Nine spin-polarized electrons on Haldane's sphere at 2l = 24 with Coulomb repulsion in the n = 1 level

N = 9 spin-polarized electrons share the 25 orbitals of one Landau level on a sphere, a finite shell with l = 12. That is the value 2l = 3 N − 3 of Laughlin's ν = 1/3 state. With n_m the number of pairs of angular momentum 2l − m (m odd), and Haldane's pseudopotentials V_m as coefficients,
H = 0.4642 n₁ + 0.3635 n₃ + 0.2734 n₅ + 0.2331 n₇ + 0.2093 n₉ + 0.1935 n₁₁ + 0.1825 n₁₃ + 0.1745 n₁₅ + 0.1688 n₁₇ + 0.1648 n₁₉ + 0.1622 n₂₁ + 0.1608 n₂₃.
These are the rounded values for 1/r (in units of e²/εℓ) in the n = 1 Landau level, with r the chord in magnetic lengths ℓ and radius √11. There is no neutralizing background. Bound the ground-state energy E.

Bounds are rounded outwards (lower ones down, upper ones up), and the certificate's constant down. Gaps come from the printed numbers, and the shares of the excess are rounded to sum to 100%.

The 12 numbers n_m ≥ 0 sum to 36. Spread evenly over the pair states they give 9.775, the mean energy of all 2,042,975 states. The occupations 1100000000011111100000001 of the L_z orbitals give E ≤ 9.101. An unrestricted determinant (0.3 s) gives E ≤ 9.056. The best vector in 45,207 occupation states (4 s) gives E ≤ 8.911. Gaps to the best upper bound are given as shares of the 0.864 gained below that mean.

Minimizing ⟨H⟩ over mean n_m, under conditions that every state obeys, bounds E from below. The rank-k density multipole has the square G_k = 9 + 2 Σ R_k(m) n_m ≥ 0, where the 6j symbol in R_k(m) = 25(−1)^m{12 12 24−m; 12 12 k} makes it a polynomial in x = (24 − m)(25 − m)/312 − 1: R₁ = x, R₂ = (312 x² + x − 104)/207.
With G₁ alone, the minimum 7.963 has n₇ = 18 and n₉ = 18, where R₁ ≈ −0.019, −0.231 and G₁ = 0. Dually, with rounded multipliers, every V_m ≥ 0.2352 + 0.1125 R₁, and Σ R_k n_m ≥ −4.5, so E ≥ 36·0.2352 − 4.5·0.1125 ≥ 7.960.
With G₁ and G₂ alone, the minimum 8.516 has n₅ ≈ 17.95, n₇ ≈ 9.77 and n₂₃ ≈ 8.28, where R₂ ≈ −0.430, −0.502, 0.981 and G₁ = G₂ = 0. Dually, again with rounded multipliers, every V_m ≥ 0.2623 + 0.1540 R₁ + 0.0524 R₂, so E ≥ 36·0.2623 − 4.5·0.2064 ≥ 8.514.
With G₁, …, G₃ alone, the minimum 8.710 has n₁ ≈ 1.31, n₅ ≈ 20.79, n₁₅ ≈ 12.54 and n₁₇ ≈ 1.36, where R₃ ≈ 0, −0.312, 0.173, −0.145 and G₁ = G₂ = G₃ = 0.
With G₁, …, G₈ alone, the minimum 8.722 has n₁ ≈ 1.61, n₅ ≈ 19.35, n₉ ≈ 1.09, n₁₁ ≈ 3.21, n₁₅ ≈ 4.11 and n₁₇ ≈ 6.63, where R₈ ≈ −0.265, −0.200, −0.041, −0.287, 0.321, −0.084 and G₁ = G₂ = G₃ = G₇ = G₈ = 0.
Each row gives the bound, and the multipole that its minimum violates most, both from unrounded n_m.
conditions | E ≥ | gap | worst multipole | time
G_k, k ≤ 1 | 7.963 | 110% | G₂ = −24 | <1 ms
G_k, k ≤ 2 | 8.516 | 46% | G₃ = −18 | <1 ms
G_k, k ≤ 3 | 8.710 | 23% | G₇ = −7.1 | 1 ms
G_k, k ≤ 4 | 8.710 | 23% | G₇ = −7.1 | 1 ms
G_k, k ≤ 5 | 8.710 | 23% | G₇ = −7.1 | 1 ms
G_k, k ≤ 6 | 8.710 | 23% | G₇ = −7.1 | 2 ms
G_k, k ≤ 8 | 8.722 | 22% | G₁₄ = −5.1 | 3 ms
G_k, k ≤ 10 | 8.722 | 22% | G₁₄ = −5.1 | 4 ms
G_k, k ≤ 12 | 8.722 | 22% | G₁₄ = −5.1 | 4 ms
G_k, k ≤ 16 | 8.728 | 21% | all ≥ 0 | 9 ms
Onsager's choice, subtracting the potential's own multipole expansion, gives 7.615 (gap 150%).

A rounded certificate for the full linear program subtracts
0.0953 G₁ + 0.0457 G₂ + 0.0133 G₃ + 0.0008 G₇ + 0.0004 G₁₃ + 0.0026 G₁₄ + 0.0014 G₁₅
from H, leaving the constant −1.43550 and pair energies ≥ 0.28227. So E ≥ 36·0.28227 − 1.43550 ≥ 8.726. The best trial state's excess of 0.185 over that sits, by unrounded values, in n₃ (35%), G₂ (25%), G₃ (23%) and G₁₄ (5%), with the other 12% in smaller terms. The unrounded certificate, which isn't printed, proves the stronger 8.728.

For cubic O, O†O + OO† has no three-body part, so it constrains the n_m too. Its positivity for O = a†a†a† (T1: 31 blocks up to 4×4, 70 ms) gives 8.729 (gap 21%). Adding O = a†a†a (T2: 35 blocks up to 12×12, 0.2 s) gives 8.842 (gap 8.0%). In all, 8.842 ≤ E ≤ 8.911, with the lower bound from the run with T2, whose own certificate isn't printed.

The mean n_m for m ≤ 19 at each optimum, and the structure factor from all the unrounded n_m (uncertified):
m | x | spread evenly | linear program | + T1, T2 | best trial
1 | 0.77 | 5.64 | 1.86 | 2.88 | 1.85
3 | 0.48 | 5.16 | 0 | 1.26 | 4.14
5 | 0.22 | 4.68 | 17.16 | 9.62 | 9.26
7 | −0.02 | 4.20 | 2.60 | 6.50 | 4.43
9 | −0.23 | 3.72 | 2.50 | 4.49 | 2.95
11 | −0.42 | 3.24 | 0 | 2.59 | 2.71
13 | −0.58 | 2.76 | 0.78 | 1.39 | 2.74
15 | −0.71 | 2.28 | 5.98 | 1.27 | 2.90
17 | −0.82 | 1.80 | 3.38 | 1.64 | 2.48
19 | −0.90 | 1.32 | 1.73 | 1.84 | 1.53
G_k/9 for k = 1, …, 12, linear program: 0, 0, 0, 1.29, 2.76, 0.09, 0, 0.49, 1.00, 2.13, 1.65, 0.42.
+ T1, T2: 0.00, 0.07, 0.25, 2.03, 0.91, 0.55, 0.40, 0.69, 1.06, 1.25, 1.09, 0.81.
Best trial: 0.00, 0.11, 0.36, 1.07, 1.60, 0.82, 0.63, 0.73, 0.98, 1.10, 0.89, 0.64.

Adding ⟨H⟩ ≤ 8.911 and extremizing each quantity proves that every ground state has 0.18 ≤ ⟨n₁⟩ ≤ 4.27, ⟨n₃⟩ ≤ 7.62, 2.06 ≤ ⟨G₅⟩ ≤ 21.24 and G₁ ≤ 0.720. As L(L + 1) = 156 G₁, its angular momentum is L ≤ 10, out of a possible 72.